Nine protons and eleven neutrons in the 0h11/2 shell with a delta force: bounds on the lowest I = 3, T = 1 level

Nine protons and eleven neutrons occupy one j = 11/2 orbit, a finite basis of 24 states. In MeV,
H = −2 n₀ − 0.51 n₁ − 0.49 n₂ − 0.21 n₃ − 0.26 n₄ − 0.16 n₅ − 0.16 n₆ − 0.15 n₇ − 0.11 n₈ − 0.18 n₉ − 0.06 n₁₀ − 0.33 n₁₁,
where n_J counts the pairs of angular momentum J = 0, …, 11 (isospin 1 for even J, 0 for odd). The pair energies are those of an attractive contact force whose spin-triplet strength is 0.5 times its singlet strength, scaled and rounded. Bound E, the lowest of the nine levels with total spin I = 3 and isospin T = 1.

Bounds are rounded outwards (lower ones down, upper ones up), and the certificate's collected terms down. Gaps and percentages come from the printed numbers.

⟨H⟩ depends only on the mean n_J ≥ 0, so minimizing it under any conditions that every state obeys bounds E from below. There are 20·19/2 = 190 pairs, so E ≥ 190·(−2) = −380. Written as a sum over pairs, T² fixes Y = n₀ + n₂ + n₄ + n₆ + n₈ + n₁₀ at T(T + 1)/2 + 3·20·18/8 = 136. Likewise I² fixes X = 2 n₁ + 6 n₂ + 12 n₃ + 20 n₄ + 30 n₅ + 42 n₆ + 56 n₇ + 72 n₈ + 90 n₉ + 110 n₁₀ + 132 n₁₁ at I(I + 1) + 20·18·j(j + 1) = 12 + 12870 = 12882. These sum rules give −188.35, at n₀ ≈ 83.69, n₁₀ ≈ 52.31 and n₁₁ = 54.

The square of the rank-k multipole operator (k = 2, …, 11) can't be negative. Recoupled into pairs, it is G_k = 20 + 2 Σ R_k(J) n_J ≥ 0, with R_k(J) = −12(−1)^J{11/2 11/2 J; 11/2 11/2 k} (a 6j symbol). The isovector one (k ≥ 1) is G′_k = 60 + 2 (Σ_(J even) − 3 Σ_(J odd)) R_k(J) n_J ≥ 0. The four holes form pairs too. In a channel of w = 2J + 1 (singlet) or 3(2J + 1) (triplet) states, reordering the operators counts h_J = n_J + w(1 − 2·20/24) ≥ 0 of them, so n₀ ≥ 2, n₁ ≥ 2, n₂ ≥ 10, n₃ ≥ 14/3, n₄ ≥ 18, n₅ ≥ 22/3, n₆ ≥ 26, n₇ ≥ 10, n₈ ≥ 34, n₉ ≥ 38/3, n₁₀ ≥ 42 and n₁₁ ≥ 46/3. The SO(5) quasi-spin Casimir gives n₀ = [(20 − v)(10 − v)/4 + t(t + 1) − 2]/12 at seniority v and reduced isospin t. State counting allows (v, t) = (2, 0) and (4, 1), with n₀ = 17/6 and 2, so n₀ ≤ 17/6.

Of these 34 inequalities the minimum violates 21. Each step imposes the violated one that raises the bound most. Only the closest runners-up are named, and bounds come from the unrounded minima.
1. Imposing n₀ ≤ 17/6 gives E ≥ −68.26, at n₀ = 17/6, n₂ ≈ 85.52, n₁₀ ≈ 47.64 and n₁₁ = 54. In its place, G′₁₁ (which was −107) would give −89.58, G₅ (which was −174) would give −106.12 and G₇ (which was −153) would give −111.20.
2. G′₁₁ = 60 − (1352078 n₀ + 3432198 n₁ + 817190 n₂ + 1470942 n₃ + 245157 n₄ + 302841 n₅ + 33649 n₆ + 26565 n₇ + 1771 n₈ + 759 n₉ + 23 n₁₀ + 3 n₁₁)/676039 is −49.0 there. Imposing G′₁₁ ≥ 0 gives E ≥ −56.28, at n₀ = 17/6, n₂ ≈ 43.50, n₆ ≈ 32.10, n₈ ≈ 57.57 and n₁₁ = 54. In its place, G₁₁ (which was −89) would give −58.32, G′₃ (which was −195) would give −58.87 and G′₁ (which was −325) would give −60.26.
3. G′₁ = 60 − (286 n₀ − 834 n₁ + 262 n₂ − 714 n₃ + 206 n₄ − 498 n₅ + 118 n₆ − 186 n₇ − 2 n₈ + 222 n₉ − 154 n₁₀ + 726 n₁₁)/143 is −325 there. Imposing G′₁ ≥ 0 gives E ≥ −45.26, at n₀ = 17/6, n₂ ≈ 43.62, n₇ ≈ 38.24, n₈ ≈ 38.19, n₁₀ ≈ 51.35 and n₁₁ ≈ 15.76. In its place, G₁₁ (which was −40) would give −49.01.
4. G₁₁ = 20 − (1352078 n₀ − 1144066 n₁ + 817190 n₂ − 490314 n₃ + 245157 n₄ − 100947 n₅ + 33649 n₆ − 8855 n₇ + 1771 n₈ − 253 n₉ + 23 n₁₀ − n₁₁)/676039 is −38.0 there. Imposing G₁₁ ≥ 0 gives E ≥ −41.87, at n₀ = 17/6, n₁ ≈ 3.82, n₂ ≈ 19.91, n₅ ≈ 23.62, n₈ ≈ 103.09, n₁₀ ≈ 10.17 and n₁₁ ≈ 26.55. In its place, n₃ ≥ 14/3 would give −43.62.
5. Imposing n₉ ≥ 38/3 gives E ≥ −41.06, at n₀ = 17/6, n₁ ≈ 4.34, n₂ ≈ 19.91, n₅ ≈ 17.75, n₈ ≈ 103.09, n₉ = 38/3, n₁₀ ≈ 10.17 and n₁₁ ≈ 19.25. In its place, G′₃ (which was −82) would give −41.17.
6. Imposing n₃ ≥ 14/3 gives E ≥ −40.76, at n₀ = 17/6, n₁ ≈ 2.63, n₂ ≈ 19.91, n₃ = 14/3, n₅ ≈ 14.43, n₈ ≈ 103.09, n₉ = 38/3, n₁₀ ≈ 10.17 and n₁₁ ≈ 19.60. In its place, n₇ ≥ 10 would give −40.79.
7. Imposing n₇ ≥ 10 gives E ≥ −40.48, at n₀ = 17/6, n₁ ≈ 3.29, n₂ ≈ 19.91, n₃ = 14/3, n₅ ≈ 6.15, n₇ = 10, n₈ ≈ 103.09, n₉ = 38/3, n₁₀ ≈ 10.17 and n₁₁ ≈ 17.23. In its place, G′₂ (which was −80) would give −40.61.
8. Imposing n₅ ≥ 22/3 gives E ≥ −40.12, at n₀ = 17/6, n₁ ≈ 3.18, n₂ ≈ 19.91, n₃ = 14/3, n₅ = 22/3, n₇ = 10, n₈ ≈ 100.26, n₉ = 38/3, n₁₀ ≈ 13.00 and n₁₁ ≈ 16.15. In its place, n₄ ≥ 18 would give −40.39.
9. Imposing n₄ ≥ 18 gives E ≥ −40.03, at n₀ = 17/6, n₁ ≈ 3.18, n₂ ≈ 14.57, n₃ = 14/3, n₄ = 18, n₅ = 22/3, n₇ = 10, n₈ ≈ 72.24, n₉ = 38/3, n₁₀ ≈ 28.35 and n₁₁ ≈ 16.15. In its place, G₈ (which was −35) would give −40.03.
10. G₃ = 20 − (6006 n₀ + 4998 n₁ + 3198 n₂ + 1006 n₃ − 1058 n₄ − 2450 n₅ − 2730 n₆ − 1722 n₇ + 294 n₈ + 2358 n₉ + 2574 n₁₀ − 2178 n₁₁)/3003 is −19.6 there. Imposing G₃ ≥ 0 gives E ≥ −40.01, at n₀ = 17/6, n₁ ≈ 3.18, n₂ ≈ 13.08, n₃ = 14/3, n₄ = 18, n₅ = 22/3, n₆ ≈ 39.71, n₇ = 10, n₈ ≈ 5.26, n₉ = 38/3, n₁₀ ≈ 57.12 and n₁₁ ≈ 16.15. In its place, n₆ ≥ 26 would give −40.01.
11. Imposing n₈ ≥ 34 gives E ≥ −39.67, at n₀ = 17/6, n₁ ≈ 2.37, n₂ ≈ 12.44, n₃ = 14/3, n₄ = 18, n₅ = 22/3, n₆ ≈ 26.18, n₇ = 10, n₈ = 34, n₉ = 38/3, n₁₀ ≈ 42.54 and n₁₁ ≈ 16.96. In its place, G₅ (which was −28) would give −39.69.
Now all 34 hold, and G′₁₁ and G′₁ are no longer tight. For a certificate, subtract the conditions with rounded multipliers, collect terms, and give all 190 pairs the lowest coefficient:
H ≥ H − 1.347 (17/6 − n₀) − 0.13896 G₁₁ − 0.31445 h₉ − 0.35532 h₃ − 0.36967 h₇ − 0.39414 h₅ − 0.02 h₄ − 0.041135 G₃ − 0.011749 h₈ − 0.38872 (Y − 136) − 0.0024374 (X − 12882)
≥ 89.83382 − 0.68153 n₀ − 0.68158 n₁ − 0.68157 n₂ − 0.68158 n₃ − 0.68157 n₄ − 0.68158 n₅ − 0.68157 n₆ − 0.68158 n₇ − 0.68158 n₈ − 0.68157 n₉ − 0.68158 n₁₀ − 0.68158 n₁₁
≥ 89.83382 − 190·0.68158 ≥ −39.67.
Leaving out one group at a time, the linear program falls to −41.14 without seniority, to −40.35 without the hole pairs and to −39.71 without the odd-rank G_k, and can spare the G′_k or the even-rank G_k.

Trial states in this sector bound E from above. One of greatest G₂, with n_J ≈ 2.21, 2.36, 11.36, 5.03, 19.21, 7.58, 26.21, 10.03, 34.01, 12.67, 43.00, 16.33, gives E ≤ −38.14. The best I = 3, T = 1 vector in 143 determinants (0.1 s), with n_J ≈ 2.79, 2.18, 10.30, 5.54, 18.66, 7.38, 26.70, 10.11, 34.65, 13.02, 42.89, 15.78, gives E ≤ −38.66. The best vector's excess of 1.01 MeV over −39.67 comes from the certificate's terms (multiplier times value in the unrounded state), led by 0.13896·2.71 for G₁₁ (37%), 0.35532·0.873 for h₃ (31%), 0.31445·0.353 for h₉ (11%), 0.041135·1.69 for G₃ (7%) and 1.347·0.0402 for (17/6 − n₀) (5%).

For O of the form a†a†a† (T1) or a†a†a (T2), the three-body terms of O†O + OO† ≥ 0 cancel, which leaves 61 matrix conditions on the n_J, of size ≤ 12. Step 11 violates twelve, above all T2 at rank 11/2 and isospin 1/2. With all 61, a minimum (uncertified) has n_J ≈ 2.83, 2.56, 11.80, 4.67, 18.40, 7.33, 26.27, 10.00, 34.00, 12.67, 42.70, 16.77.
conditions | E ≥ | gap | time
sum rules | −188.35 | 10253% | <1 ms
linear program | −39.67 | 69% | 8 ms
+ T1 | −39.67 | 69% | 30 ms
+ T2 | −39.52 | 59% | 80 ms
Gaps to the upper bound are shares of the 1.46 MeV of binding below −37.20, the mean energy of all T = 1 states. So −39.52 ≤ E ≤ −38.66 MeV, with the lower bound from the T2 row, whose own certificate isn't printed.

For 20 nucleons and I = 3, each isospin has its own value of Y, and so its own two lower bounds and upper bound:
T | levels | linear program | + T1, T2 | E ≤
0 | 3 | −38.64 | −38.40 | −37.73
1 | 9 | −39.67 | −39.52 | −38.66
2 | 1 | −37.70 | −37.61 | −37.17
This proves that T = 1 lies lowest, by at least 0.26 MeV.